The order of the low levels of two electrons on six charges 3/2 (regular hexagon, R = 1.5 bohr)

Two electrons move in the continuum around fixed point charges: X(1), X(2), X(3), X(4), X(5) and X(6) go round a regular hexagon of side R, where R = 1.5. In atomic units Ĥ = h₁ + h₂ + 1/r₁₂, with h = −∇²/2 − (3/2)/r_X(1) − (3/2)/r_X(2) − (3/2)/r_X(3) − (3/2)/r_X(4) − (3/2)/r_X(5) − (3/2)/r_X(6). Energies omit the Coulomb energy among the centres, 6·(9/4)/1.5 + 6·(9/4)/2.598 + 3·(9/4)/3 ≈ 16.446. The point group is D6h, with X(1) at (1.50, 0, 0) and the others placed by symmetry. Levels are numbered 1¹A₁g, 2¹A₁g, … in each sector. How much of their order can be proved?

Bounds are rounded outwards (lower ones down, upper ones up). Gaps come from the printed numbers.

The states of h below −2.01 are counted by the eigenvalues above 1 of its Birman–Schwinger kernel. Expanding that in 1224 Sturmians, with a bound on the rest, shows that eigenvalue number 24 is at most 0.987, so there are only 23: 4×a₁g + 3×e₁u + 2×e₂g + 3×a₂u + b₁u + e₁g + b₂u + e₂u. Gaussian orbitals |i⟩ approximate those, and b₁u more allow for correlation. Bounds on their residuals prove h ≥ Σ eᵢ|i⟩⟨i| − 2.01(1 − P), where P projects on all 24. These are the main ones used below, with their radius about the centre of charge and their e:

orbital | √⟨r²⟩ | e
1a₁g | 1.40 | −5.428
1e₁u | 1.59 | −4.891
1e₂g | 1.76 | −4.074
1a₂u | 1.71 | −3.605
2a₁g | 1.8 | −3.456
1b₁u | 1.9 | −3.374

Without repulsion a configuration has its bare energy, the sum of its e. A state with an electron outside P is only known to lie above −5.428 − 2.01 = −7.438, a ceiling on every bound from these orbitals. Bazley's projection restores part of the repulsion: by Cauchy–Schwarz, 1/r₁₂ is at least the operator that is (Q r₁₂ Q)⁻¹ on a set Q of configurations and 0 elsewhere, so that replacement lowers every level. Here Q holds all 576 products, and the true Ĥ in the same space gives upper bounds (31 s). Each gap is relative to the level's distance below the one-electron ion at −5.426.

level | leading configuration (uncertified) | its bare energy | lower | upper | gap
1¹A₁g | (1a₁g)² 94% | −5.428 − 5.428 = −10.856 | −10.250 | −10.226 | 0.50%
1³E₁u | 1a₁g 1e₁u 99% | −5.428 − 4.891 = −10.319 | −9.871 | −9.860 | 0.25%
1¹E₁u | 1a₁g 1e₁u 94% | −5.428 − 4.891 = −10.319 | −9.603 | −9.547 | 1.4%
1¹E₂g | (1e₁u)² 77% | −4.891 − 4.891 = −9.782 | −9.309 | −9.295 | 0.36%
1³A₂g | (1e₁u)² 99% | −4.891 − 4.891 = −9.782 | −9.285 | −9.267 | 0.47%
2¹A₁g | (1e₁u)² 91% | −4.891 − 4.891 = −9.782 | −9.117 | −9.046 | 2.0%
1³E₂g | 1a₁g 1e₂g 98% | −5.428 − 4.074 = −9.502 | −9.008 | −8.984 | 0.67%
2¹E₂g | 1a₁g 1e₂g 73% | −5.428 − 4.074 = −9.502 | −8.813 | −8.721 | 2.8%
1³B₁u | 1e₁u 1e₂g 89% | −4.891 − 4.074 = −8.965 | −8.595 | −8.584 | 0.35%
1³B₂u | 1e₁u 1e₂g over 99% | −4.891 − 4.074 = −8.965 | −8.586 | −8.571 | 0.48%
1³A₂u | 1a₁g 1a₂u 98% | −5.428 − 3.605 = −9.033 | −8.548 | −8.528 | 0.64%
1¹A₂u | 1a₁g 1a₂u 96% | −5.428 − 3.605 = −9.033 | −8.473 | −8.435 | 1.3%
1¹B₁u | 1a₁g 1b₁u 55% | −5.428 − 3.374 = −8.802 | −8.468 | −8.449 | 0.63%
2³E₁u | 1e₁u 1e₂g 98% | −4.891 − 4.074 = −8.965 | −8.464 | −8.432 | 1.1%
1³A₁g | 1a₁g 2a₁g 98% | −5.428 − 3.456 = −8.884 | −8.385 | −8.355 | 1.0%
2¹E₁u | 1e₁u 1e₂g 88% | −4.891 − 4.074 = −8.965 | −8.375 | −8.296 | 2.8%
1¹B₂u | 1e₁u 1e₂g 94% | −4.891 − 4.074 = −8.965 | −8.354 | −8.285 | 2.4%
3¹A₁g | 1a₁g 2a₁g 93% | −5.428 − 3.456 = −8.884 | −8.286 | −8.220 | 2.4%
2³B₁u | 1a₁g 1b₁u 89% | −5.428 − 3.374 = −8.802 | −8.281 | −8.229 | 1.9%
1¹E₁g | 1e₁u 1a₂u 64% | −4.891 − 3.605 = −8.496 | −8.062 | −8.049 | 0.50%
1³E₁g | 1e₁u 1a₂u 79% | −4.891 − 3.605 = −8.496 | −8.036 | −8.018 | 0.69%

The same calculation puts every other level at −8.003 or above, so exactly 6·1 + 5·2 + 6·3 + 4·6 = 58 states lie lower, counting each level's spin and spatial degeneracy. The proved order is 1¹A₁g < 1³E₁u < 1¹E₁u < 1¹E₂g < 1³A₂g < 2¹A₁g < 1³E₂g < 2¹E₂g < {1³B₁u, 1³B₂u} < 1³A₂u < {1¹A₂u, 1¹B₁u, 2³E₁u} < {1³A₁g, 2¹E₁u, 1¹B₂u, 3¹A₁g, 2³B₁u} < 1¹E₁g < 1³E₁g, with chains of overlapping enclosures in braces. Within braces, 1³A₁g lies below 1¹B₂u and 3¹A₁g; 2¹E₁u lies below 3¹A₁g and 2³B₁u; 1¹B₂u lies below 2³B₁u. Repulsion puts 1¹B₁u below 1¹B₂u, although 1a₁g 1b₁u starts 0.163 above 1e₁u 1e₂g.

Separate Temple–Lehmann bounds with correlated Gaussians narrow 1¹A₁g to [−10.229883, −10.229630], 1³E₁u to [−9.8609964, −9.8609274] and 1¹E₁u to [−9.557179, −9.557029].

Where one configuration makes up at least half of both a triplet and a singlet of the same symmetry, the best of these enclosures test Hund's rule. The means are those of the pure configuration in each spin:

configuration | levels | ⟨r₁₂⟩ | ⟨1/r₁₂⟩ | singlet − triplet | lower level
1a₁g 1e₁u | 1³E₁u, 1¹E₁u | 2.38, 1.53 | 0.468, 0.857 | [0.3037484, 0.3039674] | triplet
1a₁g 1e₂g | 1³E₂g, 2¹E₂g | 2.14, 2.02 | 0.530, 0.711 | [0.171, 0.287] | triplet
1e₁u 1e₂g | 1³B₂u, 1¹B₂u | 2.72, 1.70 | 0.395, 0.729 | [0.217, 0.301] | triplet
1a₁g 1a₂u | 1³A₂u, 1¹A₂u | 2.19, 1.94 | 0.522, 0.649 | [0.055, 0.113] | triplet
1e₁u 1e₂g | 2³E₁u, 2¹E₁u | 2.21, 2.16 | 0.539, 0.688 | [0.057, 0.168] | triplet
1a₁g 2a₁g | 1³A₁g, 3¹A₁g | 2.12, 1.99 | 0.545, 0.718 | [0.069, 0.165] | triplet
1a₁g 1b₁u | 2³B₁u, 1¹B₁u | 2.20, 2.16 | 0.535, 0.649 | [−0.239, −0.168] | singlet
1e₁u 1a₂u | 1³E₁g, 1¹E₁g | 2.21, 2.17 | 0.519, 0.572 | [−0.044, −0.013] | singlet